Onsager's bound for 80 ions in an anisotropic harmonic trap

80 classical point ions move in three dimensions: 50 of kind A (charge q = 1) and 30 of kind B (charge q = 3). A pair at distance r has the energy qq′/r, and the trap gives each particle q(x² + 2y² + 2z²)/2. Enclose the lowest energy E₀.

Bounds are rounded outwards (lower ones down, upper ones up), and the balanced spring constants down. Gaps come from the printed bounds.

Onsager's idea is to smear each charge over a ball of radius a. By Newton's theorem that can only lower the repulsions, and it adds the self-energy 3q²/(5a). The result is a charged fluid, whose energy is convex in its density, so it can't lie below the fluid's equilibrium.

The fluid. A uniform ellipsoid with charge Q = 140 cancels the trap if its semi-axes have the product 3Q/5 = 84 and its depolarizing factors are 1/5, 2/5 and 2/5. The semi-axes X, Y, Z = 6.35553, 3.6355, 3.6355 balance spring constants of 0.99999, 1.99999, 1.99999, just below the true ones, which keeps the bound valid. Its energy is 0.9Q² R_F(X², Y², Z²) = 17640 × 0.22204775 ≈ 3916.922, with Carlson's elliptic integral.

Smearing also raises a particle's trap energy by (1/2)qa². The two costs are least at a³ = (3/5)q, when the ball has the fluid's density, and then total 0.9q²/a. The table uses the unrounded a.
kind | a | cost each | cost in all
A | 0.8434 | 1.06707 | 53.354
B | 1.2164 | 6.65877 | 199.763
Subtracting 253.117 gives E₀ ≥ 3663.80.

The best of 300 numerical descents gives 3663.80 ≤ E₀ ≤ 3666.91. Smearing adds 33.75 to each of its second moments Σqx², which the table compares with the fluid's.
axis | fluid's edge | farthest particle | fluid's moment | crystal's | smeared crystal's
x | 6.36 | 5.67 | 1131 | 1097 | 1131
y | 3.64 | 3.00 | 370.1 | 336.9 | 370.7
z | 3.64 | 3.02 | 370.1 | 337.0 | 370.8

Overlapping balls account for 14.4% of the gap (uncertified, from unrounded values): 77 AA pairs within 1.69, the closest at 1.28 (1.7%); 168 AB pairs within 2.06, the closest at 1.64 (6.9%) and 61 BB pairs within 2.43, the closest at 1.92 (5.8%). The rest is the smeared crystal's energy above the fluid's. Relative to the correlation energy, 250.0, by which the crystal undercuts the 3916.922 of the fluid, the gap is 1.2%. Other shapes, each at its best size, do no better:
smearing | lower bound | gap
hollow spheres | 3651.1 | 6.3%
Gaussian clouds | 3655.2 | 4.7%
balls of one radius, 1.111 | 3657.70 | 3.7%

By the virial theorem the trap holds a third of E₀, so in any ground state its energy is between 1221.26 and 1222.31.